Weighted cluster bounds for the Hubbard model on a chain with triangles, 7-rings and four sites per cell at n = 3/4

Spin-½ electrons move on an infinite one-dimensional lattice with sites A, B, C and D in each cell. Each cell's bonds, with the far end's cell offset in brackets, are of five types:
  α: A–B
  β: A–D
  γ: C–D, C–D(1)
  δ: B–B(1)
  ζ: C–C(1)
Coordination numbers are 2 for A, 3 for B and D, and 4 for C.

  H = −Σ_bonds t T_ij + Σ_sites U d_i,

with T_ij = Σ_σ (c†_iσ c_jσ + h.c.), n_i = n_i↑ + n_i↓ and d_i = n_i↑ n_i↓. Here t = 1 and U = 5. There are n = 3/4 electrons per site, or 3 per cell, and e is the ground-state energy per site. How well do clusters of 2 to 7 sites, and stars, bound e from below?

Bounds are rounded outwards (lower ones down, upper ones up), and levels are rounded down unless marked “about”. Unless stated otherwise, gaps and percentages come from the printed numbers.

Single bonds. Sharing each site's terms equally among its bonds writes H − μ Σ n_i, with μ = −1, as a sum of two-site operators h.
  α, 1 per cell (1 = A, 2 = B): h = −T_12 + 2.5 d_1 + (5/3) d_2 + 0.5 n_1 + (1/3) n_2. With N = 0 to 4 electrons the lowest levels are 0, 5/12 − (1/12)√145 ≥ −0.5868, −0.4081, 10/3 − 0.5√5 ≥ 2.2152 and 35/6.
  β, 1 per cell (1 = A, 2 = D): the same h as α.
  γ, 2 per cell (1 = C, 2 = D): h = −T_12 + 1.25 d_1 + (5/3) d_2 + 0.25 n_1 + (1/3) n_2. The levels are 0, 7/24 − (1/24)√577 ≥ −0.7093, −0.8261, 7/3 − 0.25√17 ≥ 1.3025 and 49/12.
  δ, 1 per cell (1 = B, 2 = B): h = −T_12 + (5/3)(d_1 + d_2) + (1/3)(n_1 + n_2). The levels are 0, −2/3, −2/3, 5/3 and 14/3.
  ζ, 1 per cell (1 = C, 2 = C): h = −T_12 + 1.25(d_1 + d_2) + 0.25(n_1 + n_2). The levels are 0, −0.75, 1.125 − 0.125√281 ≥ −0.9704, 1 and 3.5.
A cell has ⟨Σ n_i⟩ = 3, so e ≥ [−0.5868 − 0.5868 + 2 × (−0.8261) − 0.6667 − 0.9704 − 1 × 3]/4 ≥ −1.8658.

Stars. Give each site its own terms, with μ = 0.8, and half of each of its bonds. Its neighbours then enter through a single orbital 2, with hopping ½√(Σt²).
  A: Σt² = 2 × 1², so h = −√0.5 T_12 + 5 d_1 − 0.8 n_1, with lowest level −1.6176 at N = 2.
  B: Σt² = 3 × 1², so h = −√0.75 T_12 + 5 d_1 − 0.8 n_1, with lowest level −1.8814 at N = 2.
  C: Σt² = 4 × 1², so h = −T_12 + 5 d_1 − 0.8 n_1, with lowest level −2.1106 at N = 2.
  D: Σt² = 3 × 1², so h = −√0.75 T_12 + 5 d_1 − 0.8 n_1, with lowest level −1.8814 at N = 2.
So e ≥ [−1.6176 − 1.8814 − 2.1106 − 1.8814 + 0.8 × 3]/4 ≥ −1.2728.

Upper bounds come from trial states. Uncorrelated sites, filled at random so as to minimize just the on-site terms, have energy 0. A Hartree–Fock state (local spins up to 0.34, hardly any net spin) gives e ≤ −0.8218. Matrix-product states of bond dimension 16, 40 and 100 give e ≤ −0.9491, −0.9937 and −1.0095. A gap is the distance from a lower bound to −1.0095, relative to the energy 1.0095 gained over the uncorrelated sites.

Anderson's clusters. Averaging a ground state over the lattice's symmetries keeps its energy and gives equivalent terms equal means. So if a cluster operator h has the same total coefficient, for each type of term, as one cell of H − μ Σ n_i, then 4e − 3μ = ⟨h⟩, which is at least the lowest level λ of h over all sectors of particle number and Sᶻ. Each bound has its own best μ, and a cluster's means refer to a mixture of the lowest states of h with the right density. Several clusters (I, II, …) may share h, and then their λ add. In equal sharing, each of them counts once for every symmetric copy that it has per cell. The table gives the lower bound on e when each total is shared equally, and when the shares are optimized. Sites are named by position, so B1 is site B of cell 1.
row | sites | shape | bonds | largest sector | equal weights | optimized | gap | seconds
(a) | C0 C1 D1; A0 B0 D0; A0 B0 B1 | triangle; path; path | 2γ 1ζ; 1α 1β; 1α 1δ | 9 | −1.6186 | −1.5569 | 54% | 0.2
(b) | C0 A1 C1 D1; A0 B0 D0 B1 | triangle, one dangling site; path | 1β 2γ 1ζ; 1α 1β 1δ | 36 | −1.4894 | −1.3791 | 37% | 0.2
(c) | C0 A1 C1 D1; B0 A1 B1 B2 | triangle, one dangling site; star | 1β 2γ 1ζ; 1α 2δ | 36 | −1.3659 | −1.3111 | 30% | 0.2
(d) | C0 A1 B1 C1 D1; A0 B0 C0 D0 B1 | triangle, two dangling sites; path | 1α 1β 2γ 1ζ; 1α 1β 1γ 1δ | 100 | −1.5035 | −1.3757 | 36% | 0.5
(e) | C0 A1 B1 C1 D1; B0 A1 B1 D1 B2 | triangle, two dangling sites; tree | 1α 1β 2γ 1ζ; 1α 1β 2δ | 100 | −1.4116 | −1.2914 | 28% | 0.3
(f) | B0 C0 A1 B1 C1 D1 | triangle, three dangling sites | 1α 1β 2γ 1δ 1ζ | 400 | −1.3423 | −1.3380 | 33% | 0.3
(g) | A0 B0 C0 A1 B1 C1 D1 | triangle, four dangling sites | 2α 1β 2γ 1δ 1ζ | 1225 | −1.3275 | −1.3213 | 31% | 0.8
(h) | B0 C0 A1 B1 C1 D1 B2 | triangle, four dangling sites | 1α 1β 2γ 2δ 1ζ | 1225 | −1.2878 | −1.2583 | 25% | 0.9
With equal weights (d) and (e) each lose to some smaller cluster.

Number the sites as listed, from 1. Row (a) has bonds γ 13 23, ζ 12 in I, α 12, β 13 in II and α 12, δ 23 in III. Its optimized weights, at μ = 0.88, round to
  h on I = −2(T_13 + T_23)/2 − T_12 + 5(d_1 + d_2)/2 + 3.31 d_3 − 0.88(n_1 + n_2)/2 − 0.93 n_3.
  h on II = −0.39 T_12 − T_13 + 3.88 d_1 + 0.41 d_2 + 1.69 d_3 − 0.52 n_1 − 0.25 n_2 + 0.05 n_3.
  h on III = −0.61 T_12 − T_23 + 1.12 d_1 + 2.87 d_2 + 1.72 d_3 − 0.36 n_1 − 0.39 n_2 − 0.24 n_3.
With 0, 1, 2, … electrons the lowest levels are about 0.00, −2.62, −4.533, −3.48, −1.65, 1.41, 4.69 on I; 0.00, −1.36, −1.934, −1.939, −1.68, 0.67, 4.54 on II; 0.00, −1.51, −2.398, −2.399, −1.66, 0.52, 3.73 on III. The proved minima give e ≥ [−4.5330 − 1.9388 − 2.3991 + 0.88 × 3]/4 ≥ −1.5578. A separate certificate, not shown, has less rounded coefficients, and its own minima over all particle numbers give −1.5569.

Row (c) has bonds β 24, γ 14 34, ζ 13 in I and α 23, δ 13 34 in II. Its optimized weights, at μ = 0.64, round to
  h on I = −T_24 − 2(T_14 + T_34)/2 − T_13 + 0.79 d_2 + 5(d_1 + d_3)/2 + 5 d_4 + 0.21 n_2 − 0.64(n_1 + n_3)/2 − 0.64 n_4.
  h on II = −T_23 − (T_13 + T_34)/2 + 4.21 d_2 + 0.52(d_1 + d_4)/2 + 4.48 d_3 − 0.85 n_2 − 0.13(n_1 + n_4)/2 − 0.51 n_3.
The levels are about 0.00, −2.58, −4.406, −4.409, −4.02, −2.22, 0.36, 3.54, 8.65 on I; 0.00, −1.82, −2.713, −2.755, −2.754, −2.58, −2.03, 1.45, 6.23 on II. The proved minima give e ≥ [−4.4094 − 2.7549 + 0.64 × 3]/4 ≥ −1.3111.

Row (e) has bonds α 23, β 25, γ 15 45, ζ 14 in I and α 23, β 24, δ 13 35 in II. Its optimized weights, at μ = 0.66, round to
  h on I = −0.18 T_23 − 0.9 T_25 − 2(T_15 + T_45)/2 − T_14 + 1.92 d_2 + 0.33 d_3 + 5(d_1 + d_4)/2 + 4.96 d_5 − 0.13 n_2 + 0.04 n_3 − 0.66(n_1 + n_4)/2 − 0.68 n_5.
  h on II = −0.82 T_23 − 0.1 T_24 − (T_13 + T_35)/2 + 3.08 d_2 + 1.03(d_1 + d_5)/2 + 3.64 d_3 + 0.04 d_4 − 0.53 n_2 − 0.17(n_1 + n_5)/2 − 0.53 n_3 + 0.02 n_4.
The levels are about 0.00, −2.59, −4.44, −4.711, −4.715, −4.28, −3.56, −1.63, 1.13, 4.30, 9.35 on I; 0.00, −1.54, −2.37, −2.431, −2.434, −2.410, −2.28, −1.89, −1.16, 1.57, 5.37 on II. The proved minima give e ≥ [−4.7149 − 2.4338 + 0.66 × 3]/4 ≥ −1.2922. A separate certificate with less rounded coefficients gives −1.2914.

Row (h) has bonds α 34, β 36, γ 26 56, δ 14 47, ζ 25. In its certificate, at μ = 0.79, h is the sum over rows of the coefficient times the average of the operators.
operators | equal share | mean at equal shares (uncertified) | optimized coefficient, rounded
d_i on B, total 5:
  d_1, d_7 | 2/3 | 0.02 | 1.02
  d_4 | 1/3 | 0.13 | 3.98
n_i on B, total −0.79:
  n_1, n_7 | 2/3 | 0.84 | −0.2
  n_4 | 1/3 | 0.88 | −0.59
The terms that leave no choice add −T_34 − T_36 − 2(T_26 + T_56)/2 − (T_14 + T_47)/2 − T_25 + 5 d_3 + 5(d_2 + d_5)/2 + 5 d_6 − 0.79 n_3 − 0.79(n_2 + n_5)/2 − 0.79 n_6.
The levels are about 0.00, −2.83, −5.05, −6.48, −7.34, −7.403, −7.401, −7.03, −6.45, −5.12, −3.08, −0.0002, 3.30, 8.02, 13.68. The proved minimum gives e ≥ [−7.4035 + 0.79 × 3]/4 ≥ −1.2584. A separate certificate with less rounded coefficients gives −1.2583. Equal weights let ⟨d_4⟩ exceed ⟨d_1⟩ by 0.11, and the optimum brings both to about 0.06.

Reweighting (h) gains 0.0295, or 11% of its gap at equal weights. By the unrounded bounds of separate runs, reweighting only d_i gives 71% of that gain and only n_i gives 2%.

The gap 0.2488 of (h) splits among the terms of H by the difference of their uncertified means:
term | coefficient per site | mean in the bound | in the best trial state | part of the gap
T_ij on α bonds | −0.25 | 1.0311 | 0.9895 | 0.0104
T_ij on β bonds | −0.25 | 0.6343 | 0.9344 | −0.0750
T_ij on γ bonds | −0.5 | 1.1269 | 0.8544 | 0.1363
T_ij on δ bonds | −0.25 | 0.8767 | 0.7502 | 0.0316
T_ij on ζ bonds | −0.25 | 1.3205 | 0.7334 | 0.1468
d_i on A | 1.25 | 0.0392 | 0.0448 | 0.0070
d_i on B | 1.25 | 0.0617 | 0.0570 | −0.0059
d_i on C | 1.25 | 0.0657 | 0.0572 | −0.0106
d_i on D | 1.25 | 0.0500 | 0.0567 | 0.0084
These approximate parts add up to 0.2490.

Result: −1.2583 ≤ e ≤ −1.0095, a gap of 25%. The lower bound comes from the separate certificate for row (h). The best mean-field energy found, −0.8218, is too high by 0.1877 to 0.4365.